Freezing one spin at a time: a lower bound for a 16-site piece of the square lattice in the attractive Hubbard model

The sites, with one orbital each, lie on a square grid:

 1   2   3   4
 5   6   7   8
     9  10  11
        12  13  14
            15  16

The 22 nearest-neighbour bonds are 1–2–3–4, 5–6–7–8, 9–10–11, 12–13–14, 15–16, 1–5, 2–6, 3–7, 4–8, 6–9, 7–10, 8–11, 10–12, 11–13, 13–15 and 14–16. The Hamiltonian is H = −Σ tᵢⱼhᵢⱼ + U Σ nᵢ↑nᵢ↓, where hᵢⱼ = Σσ (c†ᵢσ cⱼσ + h.c.) hops along a bond. The hopping tᵢⱼ is 0.5 on the diagonals 1–6, 2–5, 2–7, 3–6, 3–8, 4–7, 5–9, 6–10, 7–9, 7–11, 8–10, 9–12, 10–13, 11–12, 11–14, 12–15, 13–16 and 14–15, and 1 on the other bonds, with U = −4.

We bound E₀, the lowest energy of this finite lattice model with 10 electrons, from below using only 16×16 matrices.

Bounds are rounded outwards (lower ones down, upper ones up), unless marked “about”. Gaps and percentages come from the printed numbers.

The one-electron levels are −4.281, −3.105, −2.137, −1.654, −0.555, −0.207, 0.029, 0.502, 0.787, 1.172, 1.283, 1.438, 1.449, 1.640, 1.759 and 1.880, so 10 free electrons close a shell below a gap of 0.348. Minimizing the one-body part and the interaction separately gives about −43.46. From above, the best determinant found gives −30.466 and a matrix-product state of bond dimension 200 gives E₀ ≤ −32.718, a correlation energy of 2.252.

Every multiplet has a state with five electrons of each spin. Write H = H↑ + H↓, where H↑ has the up spins' one-body terms and half of the interaction. The down electrons don't move in H↑ (a Falicov–Kimball model), so its minimum is found by freezing them on five sites, lowering those by 2, and filling the lowest five levels. H↓ has the same minimum. There are 4,368 patterns, and all were bounded in interval arithmetic in 0.3 s. These are the lowest eight and the highest two. A bond is cut if just one of its ends holds a frozen electron.

frozen on | equivalent patterns | nearest-neighbour bonds cut | moving electrons there | energy ≥
{1, 3, 9, 11, 15} | 1 | 12 | 3.23 | −16.8645
{1, 3, 9, 11, 16} | 1 | 12 | 3.20 | −16.8622
{2, 4, 9, 11, 16} | 1 | 12 | 3.23 | −16.8019
{2, 4, 9, 11, 15} | 1 | 12 | 3.26 | −16.8009
{2, 8, 9, 13, 16} | 1 | 14 | 3.29 | −16.7898
{1, 3, 8, 9, 13} | 1 | 14 | 3.27 | −16.7770
{1, 3, 9, 11, 13} | 1 | 12 | 3.17 | −16.7656
{1, 4, 9, 11, 16} | 1 | 11 | 3.14 | −16.7495
{3, 4, 7, 8, 11} | 1 | 5 | 2.48 | −15.7771
{1, 5, 14, 15, 16} | 1 | 4 | 2.67 | −15.7595

With {1, 3, 9, 11, 15} frozen, the filled levels are −4.948, −3.877, −3.006, −2.791 and −2.242, and the next is −0.609. Before rounding, the filled levels add up to the table's first energy, so E₀ ≥ 2×(−16.8645) = −33.7290. That closes 91% of the distance from −43.46 to the upper bound and leaves 45% of the correlation energy.

Nothing yet makes the frozen and the moving electrons share one density, as the two spins do at Sᶻ = 0 in any multiplet. Adding Σ wᵢ(nᵢ↑ − nᵢ↓) to H↑ and subtracting it from H↓ leaves H unchanged, and keeps the halves mirror images. A moving electron now pays wᵢ and a frozen one −wᵢ. The table gives densities per spin and site for the pattern above, each rounded on its own, and tuned values of w, with w₁ = 0.

site | frozen | moving | trial state | w
1 | 1 | 0.69 | 0.43 | 0
2 | 0 | 0.18 | 0.29 | 0.05
3 | 1 | 0.61 | 0.34 | 0.07
4 | 0 | 0.13 | 0.27 | 0.16
5 | 0 | 0.16 | 0.25 | 0.11
6 | 0 | 0.19 | 0.30 | 0.2
7 | 0 | 0.18 | 0.25 | 0.3
8 | 0 | 0.16 | 0.31 | 0.04
9 | 1 | 0.68 | 0.45 | −0.09
10 | 0 | 0.20 | 0.33 | 0.16
11 | 1 | 0.65 | 0.40 | 0.1
12 | 0 | 0.10 | 0.20 | 0.25
13 | 0 | 0.20 | 0.30 | 0.19
14 | 0 | 0.11 | 0.22 | 0.3
15 | 1 | 0.61 | 0.27 | 0.23
16 | 0 | 0.15 | 0.37 | 0.22

lowest patterns now | bonds cut | filled levels' sum ≥ | Σw over the pattern | energy ≥
{1, 4, 6, 10, 14} | 14 | −15.8728 | 0.82 | −16.6928
{1, 6, 8, 12, 14} | 13 | −15.9026 | 0.79 | −16.6926
{3, 5, 8, 10, 14} | 14 | −16.0125 | 0.68 | −16.6925
{3, 6, 8, 12, 14} | 14 | −15.8321 | 0.86 | −16.6921
{4, 6, 10, 13, 16} | 16 | −15.7616 | 0.93 | −16.6916
{1, 4, 6, 10, 16} | 14 | −15.9515 | 0.74 | −16.6915

So E₀ ≥ 2×(−16.6928) = −33.3856, and the gap shrinks by 34%, to 30% of the correlation energy. For other U and electron numbers N the same steps give:

U | N | a lowest pattern at w = 0 | bonds cut | E₀ ≥ | with tuned w | E₀ ≤ (determinant)
0.5 | 10 | {4, 5, 12, 14, 15} | 10 | −22.871 | −22.730 | −22.657
2 | 10 | {4, 5, 7, 12, 14} | 12 | −21.409 | −21.037 | −20.256
4 | 10 | {4, 5, 12, 14, 16} | 8 | −20.064 | −19.581 | −17.366
8 | 10 | {4, 5, 12, 14, 16} | 8 | −18.590 | −17.926 | −13.635
16 | 10 | {1, 5, 12, 14, 16} | 6 | −17.404 | −16.531 | −10.944
−4 | 4 | {7, 13} | 8 | −17.383 | −16.803 | −16.051
−4 | 6 | {6, 8, 13} | 11 | −23.757 | −23.143 | −21.592
−4 | 8 | {3, 5, 10, 13} | 13 | −29.096 | −28.849 | −26.532
−4 | 12 | {1, 3, 8, 9, 13, 16} | 16 | −37.957 | −37.533 | −34.455
−4 | 14 | {2, 4, 5, 9, 11, 12, 16} | 16 | −41.792 | −41.308 | −38.106
−4 | 16 | {2, 4, 5, 9, 11, 12, 14, 15} | 18 | −45.215 | −44.570 | −41.707